H, 4 bohr off the centre of a cavity of radius 20, m = 2: a two-sided bound from Temple's inequality, and the terms that raise the lower bound

An electron moves at distance a from a nucleus A of charge 1, fixed on the z axis at z = −2. Its distance from the point B on that axis at z = 2 is b, and a hard wall confines it to b ≤ 20. E is the lowest level with angular momentum 2 about the z axis. In atomic units
  H = −∇²/2 + V, with V = −1/a.
The task is to bound E from both sides, without a basis set. Proved bounds are rounded outwards at each step, starting from unrounded values. The window and the final percentages come from the printed energies, and a number after “at most” is rounded up.

The configurations are |a − b| ≤ 4 ≤ a + b with b ≤ 20. Let c = (a² + b² − 16)/(2ab), the cosine of the angle between the directions to A and B. The lowest state is unique and has no nodes beyond those that its symmetry forces, so it is χ times a function of a and b, where χ = (x + iy)². As ∇²χ = 0, ∇²(χf) = χΔf, where Δf = ∇²f + 2∇χ·∇f/χ. Then
  |∇a|² = 1, |∇b|² = 1, ∇a·∇b = c, Δa = 6/a, Δb = 6/b.

Let E₁ be the next level among states of this form, or the start of their continuum if there is none. On these states (H − E)(H − E₁) ≥ 0, as no level lies between. For a trial state with mean ⟨H⟩ < E₁ and variance σ² = ⟨H²⟩ − ⟨H⟩², that gives
  ⟨H⟩ − σ²/(E₁ − ⟨H⟩) ≤ E ≤ ⟨H⟩ (Temple's inequality).
E₁ may be replaced by a proved lower bound that is still above ⟨H⟩, but not by a variational estimate, which is too high. So first bound E₁ from below.

Share the kinetic energy between K = −κ∇²/2 − 1/a and L = −η²∇²/2, with κ + η² = 1.
Take K first, without the wall. This is hydrogen-like, with levels −1/(2κn²), and among all states with this angular momentum about the axis there is one with n = 3 below those with n = 4. So its two lowest levels are at least K₀ = −1/(18κ) and K₁ = −1/(32κ).
Now take L. The kinetic energy's levels are η²j²/800, where for the two lowest of this symmetry j is the first zero of the Bessel function of order 5/2 (j² > 33.21) or 7/2 (j² > 48.83). So its two lowest levels are at least L₀ = 0.04151η² and L₁ = 0.06103η².
By Weyl's inequality, E₁ is at least K₁ + L₀ and at least K₀ + L₁. Scan η from 0 to 0.95 in steps of 0.05. Some of the results, including the best, are:
  η | K₁ + L₀ | K₀ + L₁
  0 | −0.0313 | −0.0556
  0.3 | −0.0307 | −0.0556
  0.6 | −0.0339 | −0.0649
  0.9 | −0.1309 | −0.2430
  0.35 | −0.0306 | −0.0559
The best is η = 0.35, which proves E₁ ≥ −0.0306.

So use E₁ ≥ −0.0306. Now take ψ = χwP exp(−S), where w = 400 − b² vanishes on the wall. For any function g,
  H(χg exp(−S)) = χ(Wg + ∇S·∇g − Δg/2) exp(−S), with W = V + ΔS/2 − |∇S|²/2.
The variance is the mean square of Hψ/ψ − ⟨H⟩, the deviation of the local energy. Each round shows how much of it lies in a few regions, but chooses its term by scanning a fixed list of 12 terms for P and 2 for S. A constant in a denominator is tried at two values, and the better is used. Terms are ranked by the lower bound that they give. The best term, one of the next four, the one with the lowest ⟨H⟩ and a few drawn at random are shortlisted and optimized more thoroughly, and the best of them is kept. A large variational calculation, which is no part of the proof, is done first to set the regions and the constants, to measure gains and to judge when to stop.
The tables below are only computed. Those of the shortlists use unrounded values, and leave out near-ties with the best. For each state that is kept, P is optimized again after S is rounded, and ⟨H⟩ and σ² are enclosed by quadrature with rigorous error bounds.

Start with S = 0.3a and P = 1.
Then ⟨H⟩ ≈ −0.053028 and σ² ≤ 3.81×10⁻⁵. Temple's correction is at most 3.81×10⁻⁵/0.0224 ≤ 0.00171, which proves −0.05474 ≤ E ≤ −0.05302.

Round 1. The variance in a few regions, which may overlap, is:
  region | probability | share of σ² | mean deviation there
  a < 5.2 | 8% | 10% | −0.0041
  a > 14 | 6% | 61% | −0.012
  b > 15 | 4% | 65% | −0.019
With all the parameters optimized again for each shortlisted term:
  term | its coefficient | ⟨H⟩ | σ² | lower bound
  a² in P | 0.0030 | −0.0531938 | 2.37×10⁻⁵ | −0.054242
  a² in S | −0.0036 | −0.0532114 | 1.08×10⁻⁵ | −0.053691
  ab² in P | 0.00019 | −0.0534277 | 6.74×10⁻⁶ | −0.053723
  b² in S | −0.0034 | −0.0534557 | 3.12×10⁻⁶ | −0.053592
  a²b² in P | 0.0000084 | −0.0533711 | 6.08×10⁻⁶ | −0.053638
Keep b² in S. Rounded, S = 0.343a − 0.0034b² and P = 1.
Then ⟨H⟩ ≈ −0.0534503 and σ² ≤ 3.26×10⁻⁶. Temple's correction is at most 3.26×10⁻⁶/0.0228 ≤ 1.43×10⁻⁴, which proves −0.053594 ≤ E ≤ −0.053450.

Round 2. The variance in a few regions, which may overlap, is:
  region | probability | share of σ² | mean deviation there
  a < 5.2 | 8% | 8% | −0.0006
  a > 14 | 9% | 31% | 0.0009
  b > 15 | 7% | 31% | 0.0008
With all the parameters optimized again for each shortlisted term:
  term | its coefficient | ⟨H⟩ | σ² | lower bound
  ab⁴ in P | 0.00000010 | −0.053486909 | 8.87×10⁻⁸ | −0.05349078
  a⁴ in P | 0.0000023 | −0.053471353 | 1.16×10⁻⁶ | −0.0535221
  a² in P | 0.00043 | −0.053463176 | 2.79×10⁻⁶ | −0.0535850
  a² in S | −0.0011 | −0.053461034 | 2.53×10⁻⁶ | −0.0535718
Keep ab⁴ in P. Rounded, S = 0.333a − 0.00225b² and P = 1 + 0.000000102ab⁴.
Then ⟨H⟩ ≈ −0.053486897 and σ² ≤ 8.91×10⁻⁸. Temple's correction is at most 8.91×10⁻⁸/0.0228 ≤ 3.91×10⁻⁶, which proves −0.05349081 ≤ E ≤ −0.05348689.

Round 3. The variance in a few regions, which may overlap, is:
  region | probability | share of σ² | mean deviation there
  a < 5.2 | 8% | 1% | −0.00005
  a > 14 | 8% | 69% | 0.00032
  b > 15 | 6% | 76% | 0.0002
With all the parameters optimized again for each shortlisted term:
  term | its coefficient | ⟨H⟩ | σ² | lower bound
  b² in P | −0.00020 | −0.053487005 | 8.25×10⁻⁸ | −0.05349061
  a³b² in P | −0.000000062 | −0.053487549 | 3.39×10⁻⁸ | −0.05348903
  a² in S | 0.00015 | −0.053487267 | 7.44×10⁻⁸ | −0.05349052
  ab² in P | −0.0000056 | −0.053487131 | 7.98×10⁻⁸ | −0.05349062
Keep a³b² in P. Rounded, S = 0.3333a − 0.00225b² and P = 1 + 0.00000016ab⁴ − 0.000000063a³b².
Then ⟨H⟩ ≈ −0.053487563 and σ² ≤ 3.40×10⁻⁸. Temple's correction is at most 3.40×10⁻⁸/0.0228 ≤ 1.50×10⁻⁶, which proves −0.05348907 ≤ E ≤ −0.05348756.

Round 4. The variance in a few regions, which may overlap, is:
  region | probability | share of σ² | mean deviation there
  a < 5.2 | 8% | 2% | 0.000030
  a > 14 | 8% | 62% | 0.00008
  b > 15 | 6% | 59% | 0.00015
With all the parameters optimized again for each shortlisted term:
  term | its coefficient | ⟨H⟩ | σ² | lower bound
  b² in P | −0.00026 | −0.053487573 | 2.78×10⁻⁸ | −0.05348879
  a²b² in P | −0.00000049 | −0.053487518 | 2.98×10⁻⁸ | −0.05348882
  a in P | −0.0073 | −0.053487515 | 3.09×10⁻⁸ | −0.05348886
Keep b² in P. Rounded, S = 0.3335a − 0.0025b² and P = 1 + 0.000000144ab⁴ − 0.000000057a³b² − 0.00022b².
Then ⟨H⟩ ≈ −0.053487571 and σ² ≤ 2.82×10⁻⁸. Temple's correction is at most 2.82×10⁻⁸/0.0228 ≤ 1.24×10⁻⁶, which proves −0.05348882 ≤ E ≤ −0.05348757.

Round 5. The variance in a few regions, which may overlap, is:
  region | probability | share of σ² | mean deviation there
  a < 5.2 | 8% | 3% | 0.00002
  a > 14 | 8% | 50% | within ±0.000005
  b > 15 | 6% | 48% | 0.00004
With all the parameters optimized again for each shortlisted term:
  term | its coefficient | ⟨H⟩ | σ² | lower bound
  a in P | 0.0092 | −0.0534875730 | 2.72×10⁻⁸ | −0.053488760
  b⁴ in P | 0.0000053 | −0.0534878737 | 3.48×10⁻⁹ | −0.053488026
  a²b² in P | no gain (meaning under about 1% of what is left to gain)
  1/(5 + a) in P | no gain
Keep b⁴ in P. Rounded, S = 0.3331a − 0.0047b² and P = 1 − 0.0000001635ab⁴ + 0.000000056a³b² − 0.00254b² + 0.000005296b⁴.
Then ⟨H⟩ ≈ −0.0534878739 and σ² ≤ 3.50×10⁻⁹. Temple's correction is at most 3.50×10⁻⁹/0.0228 ≤ 1.54×10⁻⁷, which proves −0.053488028 ≤ E ≤ −0.053487873.
Only five rounds were planned, so stop here.

The window is 1.6×10⁻⁷ wide. The large variational calculation gives E ≈ −0.053487902 and E₁ ≤ −0.0195 (computed). So 81% of the window lies below E, and a better bound on E₁ could cut Temple's correction by at most 33%.